Density-matrix bounds for CN₂O₂ (SMILES N#C[N+](=O)[O-]) as N1–C–N2 bends, (8e, 8o)

The model geometry is planar C2v, with these bond lengths in Å: C–N1 1.14; C–N2 1.42; N2–O1, N2–O2 1.20. Angles: N1–C–N2 180°, O1–N2–C 116°. From there the angle N1–C–N2 is set to θ = 90°, 105°, 120°, 135°, 150°, 165° and 180°, the two arms turning rigidly in the molecular plane, so that the dihedral O1–N2–C–N1 is 180°. At each point H is the Coulomb Hamiltonian of 8 electrons in the 8 natural orbitals of a ¹A′ CASSCF/cc-pVDZ solution, with 14 inner orbitals (12 a′, 2 a″) kept full. This finite model is defined by its integrals in double precision, and its lower bounds say nothing about the continuum.

Orbitals at 165° (Cs labels; main atomic weights):
1 (a′): σ(C–N1); N1 2p 53%, C 2s 32%
2 (a′): σ(C–N2); C 2p 36%, N2 2p 35%
3 (a″): π(C–N1); N1 2p 50%, C 2p 49%
4 (a′): in-plane π(C–N1); N1 2p 51%, C 2p 46%
5 (a′): in-plane π*(C–N1); N1 2p 47%, C 2p 47%
6 (a″): π*(C–N1); N1 2p 49%, C 2p 48%
7 (a′): σ*(C–N); C 2s 48%, N2 2p 15%, N1 2p 12%
8 (a′): σ*(C–N); C 2p 45%, N1 2s 15%, N1 2p 14%

E(θ) is H's lowest singlet eigenvalue, in millihartree (mEh) from −296.317 hartree. The correlation energy will mean its depth below the restricted Hartree–Fock solution of H that is reached from Φ, the closed-shell determinant of these orbitals with most weight in that state. How do the lower bounds hold up along this path, and do MP2 or coupled cluster fall below them?

Energy bounds are rounded outwards (lower ones down, upper ones up), and MP2, CCSD and CCSD(T) energies towards E. The bounds' gaps, and the percentages that follow, come from the printed numbers.

⟨H⟩ is linear in the one- and two-electron density matrices (the moments), so its minimum under conditions that every state obeys is a lower bound, here certified in interval arithmetic. The minimizing moments are called the optimum. With annihilators a, occupations n = a†a and their total N, ⟨B†B⟩ ≥ 0 for any linear combination B of monomials aa (D), a†a† (Q) or a†a (G). For aaa (T1) or a†aa (T2), the three-electron terms cancel in ⟨B†B + BB†⟩ ≥ 0. The moments are spin-invariant, and obey the sum rules ⟨X(N − 8)⟩ = ⟨XS_z⟩ = 0 for X = 1 or a†a.

Full CI gives the trial state Ψ (¹A′), which is numerically exact, so the gaps below are the lower bounds' own slack.
θ | natural occupations | weight of Φ | correlation energy | E ≤
90° | 1.99 1.97 1.94 1.90 0.10 0.07 0.02 0.01 | 0.90 | 147 | 2.453
105° | 1.99 1.97 1.93 1.88 0.12 0.07 0.02 0.02 | 0.89 | 159 | −68.483
120° | 1.99 1.98 1.93 1.89 0.11 0.07 0.02 0.02 | 0.90 | 160 | −107.764
135° | 1.98 1.98 1.94 1.91 0.09 0.06 0.02 0.01 | 0.91 | 156 | −130.660
150° | 1.98 1.98 1.94 1.92 0.08 0.06 0.02 0.01 | 0.91 | 153 | −144.048
165° | 1.98 1.98 1.94 1.93 0.07 0.06 0.03 0.01 | 0.92 | 151 | −151.064
180° | 1.98 1.98 1.94 1.94 0.06 0.06 0.03 0.01 | 0.92 | 150 | −153.242

Lower bounds, with each gap as a share of the correlation energy:
θ | DQ | DQG | DQG+T1 | DQG+T1+T2
90° | −753 (514%) | −18.1 (14%) | −5.04 (5.1%) | 1.427 (0.70%)
105° | −805 (463%) | −88.28 (12%) | −75.75 (4.6%) | −69.592 (0.70%)
120° | −823 (447%) | −126.30 (12%) | −114.60 (4.3%) | −108.867 (0.69%)
135° | −834 (451%) | −147.65 (11%) | −137.05 (4.1%) | −131.726 (0.68%)
150° | −844 (457%) | −159.50 (10%) | −150.02 (3.9%) | −145.063 (0.66%)
165° | −852 (464%) | −165.36 (9.5%) | −156.75 (3.8%) | −152.034 (0.64%)
180° | −856 (469%) | −167.11 (9.2%) | −158.82 (3.7%) | −154.195 (0.64%)
mean seconds | 0.1 | 0.3 | 0.6 | 4.3

Next is the DQG optimum, uncertified. An eigenvalue is the least value of a condition's mean square over B with coefficients of norm 1 (– if above −10⁻⁵).
θ | DQG gap | largest difference from Ψ's occupations | T1 eigenvalue | T2 eigenvalue | gap closed by T1
90° | 20.553 | 0.017 | −0.012 | −0.015 | 64%
105° | 19.797 | 0.021 | −0.011 | −0.015 | 63%
120° | 18.536 | 0.020 | −0.0096 | −0.013 | 63%
135° | 16.99 | 0.017 | −0.0086 | −0.011 | 62%
150° | 15.452 | 0.014 | −0.0076 | −0.010 | 61%
165° | 14.296 | 0.010 | −0.0068 | −0.0092 | 60%
180° | 13.868 | 0.0089 | −0.0064 | −0.0088 | 60%

At 90°, where the DQG gap is largest in mEh, Ψ has the leading weights |22220000⟩ 0.904, |22202000⟩ 0.028, |22111100⟩ 0.021 (digits are occupations of that point's natural orbitals, in order). The DQG optimum violates T1, for example on orbitals 3 [π(C–N1)], 4 [in-plane π(C–N1)], 5 [mixed] and 6 [π*(C–N1)]. Take B₁ = a₅↑a₄↓a₃↑ and B₂ = a₆↑a₃↓a₃↑ (braces are anticommutators).
rounded mean of | Ψ | DQG
{B₁†, B₁} = n₃↑n₄↓n₅↑ + (1−n₃↑)(1−n₄↓)(1−n₅↑) = 1 − n₃↑ − n₄↓ − n₅↑ + n₃↑n₄↓ + n₃↑n₅↑ + n₄↓n₅↑ | 0.0210 | 0.0232
{B₂†, B₂} = n₃↑n₃↓n₆↑ + (1−n₃↑)(1−n₃↓)(1−n₆↑) | 0.0027 | −0.0005
{B₁†, B₂} = [n₃↑ + (1−n₃↑)]a†₄↓a†₅↑a₆↑a₃↓ = a†₄↓a†₅↑a₆↑a₃↓ | −0.0053 | −0.0059
The last column's −0.0005 for B₂ is already impossible, and the cross term makes it worse. For B = B₁ + 3B₂, ⟨B†B + BB†⟩ = 0.0232 − 9×0.0005 − 6×0.0059 = −0.0167, against 0.0135 in Ψ. Alone, this 2×2 block gains next to nothing.

That optimum also violates T2, for example on orbitals 3 [π(C–N1)], 4 [in-plane π(C–N1)] and 6 [π*(C–N1)]. Take B₁ = a†₆↓a₆↑a₃↑ and B₂ = a†₄↓a₄↑a₃↑.
rounded mean of | Ψ | DQG
{B₁†, B₁} = n₃↑n₆↑(1−n₆↓) + (1−n₃↑)(1−n₆↑)n₆↓ = n₆↓ + n₃↑n₆↑ − n₃↑n₆↓ − n₆↑n₆↓ | 0.0054 | 0.0041
{B₂†, B₂} = n₃↑n₄↑(1−n₄↓) + (1−n₃↑)(1−n₄↑)n₄↓ | 0.0067 | 0.0020
{B₁†, B₂} = [n₃↑ + (1−n₃↑)]a†₄↓a†₆↑a₆↓a₄↑ = a†₄↓a†₆↑a₆↓a₄↑ | 0.0034 | 0.0057
In the last column the cross term's size exceeds the Cauchy–Schwarz limit √(0.0041×0.0020) = 0.0029. For B = B₁ − B₂, ⟨B†B + BB†⟩ = 0.0041 + 0.0020 − 2×0.0057 = −0.0053, against 0.0053 in Ψ. Alone, this 2×2 block gains next to nothing.

At 165°, Ψ has the leading weights |22220000⟩ 0.919, |22111100⟩ 0.018, |22202000⟩ 0.017. The DQG optimum violates T2, for example on orbitals 2 [σ(C–N2)], 3 [π(C–N1)], 6 [π*(C–N1)] and 8 [σ*(C–N)]. Take B₁ = a†₈↓a₆↓a₂↑ and B₂ = a†₂↓a₃↓a₂↑.
rounded mean of | Ψ | DQG
{B₁†, B₁} = n₂↑n₆↓(1−n₈↓) + (1−n₂↑)(1−n₆↓)n₈↓ = n₈↓ + n₂↑n₆↓ − n₂↑n₈↓ − n₆↓n₈↓ | 0.0329 | 0.0338
{B₂†, B₂} = n₂↑(1−n₂↓)n₃↓ + (1−n₂↑)n₂↓(1−n₃↓) | 0.0030 | 0.0008
{B₁†, B₂} = [n₂↑ + (1−n₂↑)]a†₂↓a†₆↓a₈↓a₃↓ = a†₂↓a†₆↓a₈↓a₃↓ | 0.0063 | 0.0085
In the last column the cross term's size exceeds the Cauchy–Schwarz limit √(0.0338×0.0008) = 0.0052. For B = B₁ − 3B₂, ⟨B†B + BB†⟩ = 0.0338 + 9×0.0008 − 6×0.0085 = −0.0100, against 0.0221 in Ψ. Alone, this 2×2 block gives E ≥ −165.33, closing 0.2% of the gap.

That optimum also violates T1, for example on orbitals 1 [σ(C–N1)], 2 [σ(C–N2)], 3 [π(C–N1)], 6 [π*(C–N1)] and 7 [σ*(C–N)]. Take B₁ = a₆↑a₂↓a₁↑ and B₂ = a₇↑a₃↑a₂↓.
rounded mean of | Ψ | DQG
{B₁†, B₁} = n₁↑n₂↓n₆↑ + (1−n₁↑)(1−n₂↓)(1−n₆↑) = 1 − n₁↑ − n₂↓ − n₆↑ + n₁↑n₂↓ + n₁↑n₆↑ + n₂↓n₆↑ | 0.0295 | 0.0308
{B₂†, B₂} = n₂↓n₃↑n₇↑ + (1−n₂↓)(1−n₃↑)(1−n₇↑) | 0.0068 | 0.0043
{B₁†, B₂} = −[n₂↓ + (1−n₂↓)]a†₁↑a†₆↑a₇↑a₃↑ = −a†₁↑a†₆↑a₇↑a₃↑ | 0.0112 | 0.0131
In the last column the cross term's size exceeds the Cauchy–Schwarz limit √(0.0308×0.0043) = 0.0115. For B = B₁ − 2B₂, ⟨B†B + BB†⟩ = 0.0308 + 4×0.0043 − 4×0.0131 = −0.0044, against 0.0119 in Ψ. Alone, this 2×2 block gains next to nothing.

At 180°, Ψ has the leading weights |22220000⟩ 0.920, |22111100⟩ 0.018, |22202000⟩ 0.015. The DQG optimum violates T1, for example on orbitals 1 [σ(C–N1)], 2 [σ(C–N2)] and 7, 8 [σ*(C–N)]. Take B₁ = a₈↑a₇↑a₁↑ and B₂ = a₈↑a₇↑a₂↑.
rounded mean of | Ψ | DQG
{B₁†, B₁} = n₁↑n₇↑n₈↑ + (1−n₁↑)(1−n₇↑)(1−n₈↑) = 1 − n₁↑ − n₇↑ − n₈↑ + n₁↑n₇↑ + n₁↑n₈↑ + n₇↑n₈↑ | 0.0019 | 0.0023
{B₂†, B₂} = n₂↑n₇↑n₈↑ + (1−n₂↑)(1−n₇↑)(1−n₈↑) | 0.0006 | −0.0002
{B₁†, B₂} = [n₇↑n₈↑ − (1−n₇↑)(1−n₈↑)]a†₁↑a₂↑ = −(1 − n₇↑ − n₈↑)a†₁↑a₂↑ | −0.0008 | −0.0021
The last column's −0.0002 for B₂ is already impossible, and the cross term makes it worse. For B = B₁ + B₂, ⟨B†B + BB†⟩ = 0.0023 − 0.0002 − 2×0.0021 = −0.0021, against 0.0009 in Ψ. Alone, this 2×2 block, the better of two tried, gives E ≥ −166.75, closing 2.6% of the gap.

MP2, CCSD (iterated from the CISD amplitudes) and CCSD(T) are floating-point values for the same H, on the restricted Hartree–Fock solution that Φ relaxes to.
θ | HOMO–LUMO gap (hartree) | MP2 | CCSD | CCSD(T)
90° | 0.65 | 26.4 | 6.5 | 3.55
105° | 0.63 | −49.2 | −64.9 | −66.95
120° | 0.65 | −93.0 | −105.0 | −106.00
135° | 0.70 | −118.2 | −128.4 | −128.93
150° | 0.75 | −132.6 | −142.10 | −142.41
165° | 0.82 | −140.0 | −149.17 | −149.51
180° | 0.84 | −142.3 | −151.40 | −151.71
All the values shown lie above the upper bounds, and so above E.

One point's lower bound and another's upper bound enclose E(90°) − E(180°), which the trial energies put at 155.695.
conditions | at least | at most | width over that
DQG | −18.1 − (−153.242) = 135.142 | 2.453 − (−167.11) = 169.563 | 22%
DQG+T1 | −5.04 − (−153.242) = 148.202 | 2.453 − (−158.82) = 161.273 | 8.4%
DQG+T1+T2 | 1.427 − (−153.242) = 154.669 | 2.453 − (−154.195) = 156.648 | 1.3%
DQG+T1+T2 proves that 180° is the lowest of these points in this orbital space, whereas DQG+T1 cannot rule out 165°.